Two electrons in a plane and a fixed charge of −2 in a trap, antisymmetric: finding a lower bound with a short, complete proof

Electrons 1 and 2 move in the xy plane around a fixed centre of charge −2. Their distances from it are a and b, and from each other u, and ∇ acts on the coordinates of both. A harmonic trap of frequency 2.5 pulls both towards the centre. E is the lowest level with orbital angular momentum 0 whose spatial wave function is antisymmetric in 1 and 2 and even under y → −y. In atomic units
  H = −∇²/2 + V, with V = 2/a + 2/b + 1/u + 25a²/8 + 25b²/8.
A large variational calculation gives E ≈ 18.24993 (computed). The task is to prove a lower bound without a basis set.

Use Hylleraas's coordinates s = a + b, t = a − b and u. Let p = ab, and let c = (a² + b² − u²)/(2ab) be the cosine of the angle at the centre. So V = 1/u + 2s/p + 25s²/16 + 25t²/16, and the configurations are |t| ≤ u ≤ s. The lowest state is unique and has no nodes beyond those that its symmetry forces, so it is χ times a function of s, t and u that is even in t, where χ = st. As ∇²χ = 0, ∇²(χf) = χΔf, where Δf = ∇²f + 2∇χ·∇f/χ. Then
  |∇s|² = 2, |∇t|² = 2, |∇u|² = 2, ∇s·∇t = 0, ∇s·∇u = s(1 − c)/u, ∇t·∇u = t(1 + c)/u, Δs = 4/s + s/p, Δt = 4/t − t/p, Δu = 6/u.

The local energy of φ = χ exp(−S) is
  W = Hφ/φ = V + ΔS/2 − |∇S|²/2.
For any state ψ of this form, integration by parts gives ⟨ψ|H − W|ψ⟩ = ∫|∇ψ − ψ∇φ/φ|²/2 ≥ 0, so E ≥ inf W (Barta's inequality). Here S must be finite inside the region. It may have cusps, but no kink across a surface, which would add a delta function to W. To be checked by hand, the proof must be short, so allow at most 35 terms in the numerator of W minus a constant, as one fraction in s, t and u. Limits are for ε → 0⁺. Proved bounds are rounded outwards.

A beam search adds simple terms to S one at a time, within that limit, with constants sized from the variational calculation. At each step it keeps up to three forms of S, judged by their gap to the computed E and the length of the numerator, and in all it tries about 80. The steps below retrace the start of the winning form, and show in hindsight that all but the last fall short of the final bound. Each new term is compared with others that are picked afterwards, from those that do clearly worse, or from the best few of those that are too long for the search.

Start with S = αs + β(a² + b²), for which
  W = 2α/s + 1/u + 4β + 2βa/s + 2βa/t + 2βb/s − 2βb/t + (α + 4)s/(2p) + 25s²/16 + 25t²/16 − (α + βa + βb)² − (βa − βb)².
A search over simple configurations finds a few that bound inf W from above.
  At s = 1/ε + 2, t = 1, u = 2 (both far away, in the same direction from the centre), ε²W tends to C₁ = 25/16 − β², which must not be negative.
  At s = 1.5, t = 0, u = 1 (84° apart as seen from the centre), W is W₁ = −α² − 3αβ − 9β²/4 + 8α/3 + 8β + 1891/192.
So inf W ≤ W₁ + 3C₁/2 = −α² − 3αβ − 15β²/4 + 8α/3 + 8β + 2341/192 = 9583/576 − (6α + 9β − 8)²/36 − (3β − 4)²/6. Whatever the coefficients, that is at most 16.7.

Some candidates for a term γf, with all the coefficients optimized (computed):
  f | terms in the numerator | best γ | inf W
  t²/s | 13 | 0.38 | 17.44
  u | 14 | −0.16 | 16.27
  su | 22 | no gain (meaning under about 1% of what is left to gain)
  t²/(2 + s²) | 42 | 1.2 | 17.44
  t² | 11 | no gain
  s²/(2 + s) | 30 | 1.8 | 16.48
The winning form has f = t²/s, for which Δf = 12/s − 3t²/(sp), so that S = αs + β(a² + b²) + γt²/s.
The winning form has one more term, ln(2 + s), which raises inf W to about 17.81 (computed). But no short proof is found beyond this step, so stop here.
This step's optimum has α ≈ −1.03, β ≈ 1.25 and γ ≈ 0.382. To leave room to round the coefficients, aim for E ≥ 17.3. No short proof of that is found, so settle for E ≥ 17. The best bound proved along the way is E ≥ 17.76, with S = s + 9(a² + b²)/8 + t²/(2s) − 7 ln(2 + s), but its proof is not short enough to check by hand.

Round the coefficients to fractions one at a time, optimizing the rest again. Repeat with larger denominators, and keep the shortest proof found. With S = −s + 5(a² + b²)/4 + t²/(3s),
  ∂S/∂s = −1 − t²/(3s²) + 5a/4 + 5b/4
  ∂S/∂t = 2t/(3s) + 5a/4 − 5b/4
  ∂S/∂u = 0
  ΔS = 10 + 5a/s + 5a/t + 5b/s − 5b/t − s/p − t²/(sp)
Multiply W − 17 by D = 144s⁴u(s² − t²), which is positive, one part at a time:
  D(V − 17) = 144s⁶ + 1152s⁵u − 144s⁴t² − 2448s⁶u + 2448s⁴t²u + 225s⁸u − 225s⁴t⁴u
  DΔS/2 = −288s⁵u − 288s³t²u + 1440s⁶u − 1440s⁴t²u
  D|∇S|²/2 = u(s² − t²)(−12s² − 4t² + 15s³)² + s²t²u(8 + 15s)²(s² − t²)
    = 144s⁶u + 16s⁴t²u − 144s²t⁴u − 16t⁶u − 360s⁷u + 480s⁵t²u − 120s³t⁴u + 225s⁸u − 225s⁴t⁴u
  N = D(W − 17) = 144s⁶ + 864s⁵u − 144s⁴t² − 288s³t²u − 1152s⁶u + 992s⁴t²u + 144s²t⁴u + 16t⁶u + 360s⁷u − 480s⁵t²u + 120s³t⁴u
W is lowest near s = 1.7, t = 0.34, u = 1.7, so try simple squares, including some that are small there, along with factors that can't be negative in any configuration, and choose among them by linear programming:
  N = 2su(33s² + 7t²)(5 − 3s)²(s² − t²)/3 + 88s³u(5s − 3s² + 3t²)²/5 + 144s³(s − u)(s² − t²) + 2u(90s² + 40t² + 9s³)(s² − t²)²/5 + 18s⁵u + 4s³t²u/3 + 350st⁴u/3
In the final forms, every term is a product of squares and of factors that are nonnegative in the allowed ranges, so W ≥ 17 everywhere, and E ≥ 17.